Moment hierarchy for the spin-1/2 Heisenberg model on the doubled CdSO₄ net, J = (1, 1, 1)

Spins 1/2 sit on the infinite doubled CdSO₄ net (two copies, or layers, joined site by site). Its 3D cell has four sites (A1 to A4), and A1(1,0,0) is A1 shifted by (1,0,0) cells. Each cell's ten bonds form three symmetry classes:
class 1, J₁ = 1: A1–A1(1,0,0), A2–A2(0,1,0), A3–A3(0,1,0), A4–A4(1,0,0) (in a layer, making chains)
class 2, J₂ = 1: A1–A2, A1–A2(0,0,1), A3–A4, A3–A4(0,0,−1) (in a layer, making chains)
class 3, J₃ = 1: A1–A4, A2–A3 (rungs, making dimers)
H = Σ J Sᵢ·Sⱼ counts each bond once, with ħ = 1. Bound the ground-state energy per site, e.

Bounds and proved ranges are rounded outwards (lower ends down, upper ends up), and a tiny safety margin can shift even round values. Gaps and percentages come from the printed numbers.

Let c₁, c₂, c₃ be the means of ⟨S·S⟩ over each class. Then e = c₁ + c₂ + 0.5 c₃. Squares give a first bound. Their four-spin terms cancel by S×S = iS, and an unbonded pair is given its extreme S·S.
Let S be A1's spin, and L₁ the sum over A1(1,0,0), A1(−1,0,0), L₂ the sum over A2, A2(0,0,1) and L₃ the spin of A4. For U = −3.5 S − 0.5 L₁ − 0.5 L₂ − 0.5 L₃ + iS×(L₁ + L₂ + L₃) and V = 1.8 + S·(L₁ + L₂ + L₃),
  0 ≤ U†·U + V² = 12.4275 + 12.1 S·L₁ + 12.1 S·L₂ + 12.1 S·L₃ + L₁² + 2L₁·L₂ + 2L₁·L₃ + L₂² + 2L₂·L₃ + L₃².
On average S·L₁ = 2c₁, S·L₂ = 2c₂, S·L₃ = c₃, L₁² ≤ 2, L₁·L₂ ≤ 1, L₁·L₃ ≤ 0.5, L₂² ≤ 2, L₂·L₃ ≤ 0.5 and L₃² = 0.75, so 24.2 c₁ + 24.2 c₂ + 12.1 c₃ ≥ −21.1775.
Multiplying by 0.04132 gives e ≥ −0.87506 + R, with the remainder R = 0.00006 c₁ + 0.00006 c₂ + 0.00003 c₃ (rounded away from zero). Since c₁ ≥ −3/4, c₂ ≥ −3/4 and c₃ ≥ −3/4, R ≥ −0.00012. So e ≥ −0.8752.

Any state bounds e from above. These repeat a unit along the given cell vectors, perhaps with commuting or disjoint gates on top, so that interval arithmetic can evaluate them on the infinite lattice.
optimized unit | repeated by | e ≤
eight unentangled spins | (1,1,0) (1,−1,0) (0,0,1) | −0.625 + 10⁻⁶
eight spins with 20 commuting gates exp(−iθSᶻSᶻ), one a bond, in local axes | (1,1,0) (1,−1,0) (0,0,1) | −0.7617
one 16-site cluster | (2,0,0) (0,2,0) (0,0,1) | −0.7181
one 16-site cluster joined by four 4-site gates | (2,0,0) (1,1,1) (0,2,0) | −0.7603

The matrix ⟨P†Q⟩ over any list of operators is positive semidefinite in every state. A ground state averaged over symmetries keeps its energy, so entries can be equated under translations and 32 point operations, and many vanish or coincide by spin symmetries and time reversal. Optimizing over the remaining entries, or moments, is a semidefinite program, whose dual certificate is verified in interval arithmetic. The list is centred on A1, with 1 included, and reach is the sum of an operator's sites' distances from the centre, in bonds. For example, with A1, A1(1,0,0), A2 as sites 0 to 2, the matrix's real part, summed over components, includes
P \ Q | S₀ | S₁ | S₂ | iS₀×S₁ | iS₀×S₂
S₀ | 3/4 | c₁ | c₂ | −c₁ | −c₂
S₁ | c₁ | 3/4 | ⟨S₁·S₂⟩ | c₁ | 0
S₂ | c₂ | ⟨S₁·S₂⟩ | 3/4 | 0 | c₂
iS₀×S₁ | −c₁ | c₁ | 0 | 3/8 − (1/2)c₁ | (1/2)⟨S₁·S₂⟩
iS₀×S₂ | −c₂ | 0 | c₂ | (1/2)⟨S₁·S₂⟩ | 3/8 − (1/2)c₂

rung | operators added (how many) | moments | e ≥ | relative gap to −0.7617 | uncertified c₁, c₂, c₃ | seconds
1 | Sᵢ to reach 1 (6) | 8 | −1.8751 | 146% | −0.75, −0.75, −0.75 | <0.1
2 | Sᵢ to reach 3 (64) | 97 | −1.8751 | 146% | −0.75, −0.75, −0.75 | <0.1
3 | Sᵢ·Sⱼ on bonds to reach 3 (25) | 148 | −1.2148 | 59% | −0.49, −0.49, −0.49 | <0.1
4 | Sᵢ×Sⱼ on bonds to reach 5 (85) | 586 | −0.8251 | 8.3% | −0.33, −0.33, −0.34 | 0.4
5 | rank-2 SᵢSⱼ on bonds to reach 3 (25) | 586 | −0.8251 | 8.3% | −0.33, −0.33, −0.34 | 0.4
6 | products of spins two steps apart to reach 2 (78) | 1239 | −0.8077 | 6.0% | −0.32, −0.32, −0.33 | 1
7 | three-spin products to reach 2 (40) | 1357 | −0.8071 | 6.0% | −0.32, −0.32, −0.33 | 2
8 | Sᵢ to reach 4 (152); Sᵢ×Sⱼ on bonds to reach 7 (235); three-spin products to reach 4 (136) | 4157 | −0.7969 | 4.6% | −0.31, −0.32, −0.33 | 25
Rank 2 is the symmetric traceless part of the tensor product, and pairs two steps apart get all three products. Three-spin products live on connected triples, as Sᵢ(Sⱼ·Sₖ) and Sᵢ·(Sⱼ×Sₖ). The levels of a three-arm star require 2c₂ + c₃ ≥ −1.25, but rungs 1, 2 and 3 have −2.25, −2.25 and −1.47. Rung 4 has −1.00.

Starting from rung 7's −0.8071, each group of operators is either dropped or extended by one shell, and the extensions' gains were used to choose rung 8:
operators | e ≥ if dropped | next reach (how many) | moments | e ≥ if extended
Sᵢ | −0.8317 | 4 (152) | 1962 | −0.8031
Sᵢ·Sⱼ on bonds | −0.8071 | 5 (85) | 1709 | −0.8071
Sᵢ×Sⱼ on bonds | −0.8263 | 7 (235) | 2741 | −0.8014
rank-2 SᵢSⱼ on bonds | −0.8071 | 5 (85) | 1709 | −0.8071
products of spins two steps apart | −0.8141 | not run | – | –
three-spin products | −0.8077 | 3 (120) | 1666 | −0.8031
Dropping Sᵢ costs most, 0.0246 or 54% of that rung's gap. Of the extensions that were run, that of Sᵢ×Sⱼ on bonds gains most, 0.0057 or 13% of that rung's gap. Adding Sᵢ·Sⱼ on bonds gained 0.6603 at first, but none of that is lost by dropping them now.

Rung 8 raises the −0.8752 worked out above to −0.7969, with a separate certificate that isn't printed. So −0.7969 ≤ e ≤ −0.7617, which is 0.1367 to 0.1719 below the unentangled state's −0.625. Quantum Monte Carlo on 1024 sites at temperature 1/40 gives an uncertified −0.7783 ± 0.0001, 53% of the way from the lower bound to the upper. Minimizing and maximizing a mean under rung 7 and e ≤ −0.7617 bounds it too.
symmetry-averaged mean | rung 8, uncertified | best trial state | proved range
c₁ | −0.315 | −0.305 | −0.407 to −0.197
c₂ | −0.316 | −0.305 | −0.408 to −0.197
c₃ | −0.333 | −0.305 | −0.499 to −0.154
S·S on A1–A2(1,0,0) (2 steps) | 0.195 | not run | 0.091 to 0.242
S·S on A1–A3 (2 steps) | 0.213 | not run | 0.098 to 0.248
S·S on A1–A1(0,1,0) (3 steps) | −0.191 | not run | −0.331 to 0.033
S·S on A1–A2(1,1,0) (3 steps) | −0.187 | not run | not run
S·S on A1–A1(1,1,0) (4 steps) | 0.187 | not run | not run

At other values of J₂, rung 7 and a state with commuting gates, its repeating unit and angles chosen afresh for each row, give these bounds, beside the rung's uncertified means:
J₂ | e ≥ | e ≤ | relative gap | c₁ | c₂ | c₃ | S·S on A1–A2(1,0,0)
0.25 | −0.6162 | −0.5660 | 8.9% | −0.38 | −0.15 | −0.40 | 0.13
0.5 | −0.6657 | −0.6229 | 6.9% | −0.36 | −0.23 | −0.38 | 0.18
0.75 | −0.7312 | −0.6886 | 6.2% | −0.34 | −0.29 | −0.35 | 0.19
1.25 | −0.8905 | −0.8405 | 5.9% | −0.30 | −0.35 | −0.31 | 0.20
1.5 | −0.9797 | −0.9239 | 6.0% | −0.28 | −0.37 | −0.30 | 0.20
2 | −1.1705 | −1.1002 | 6.4% | −0.25 | −0.39 | −0.27 | 0.18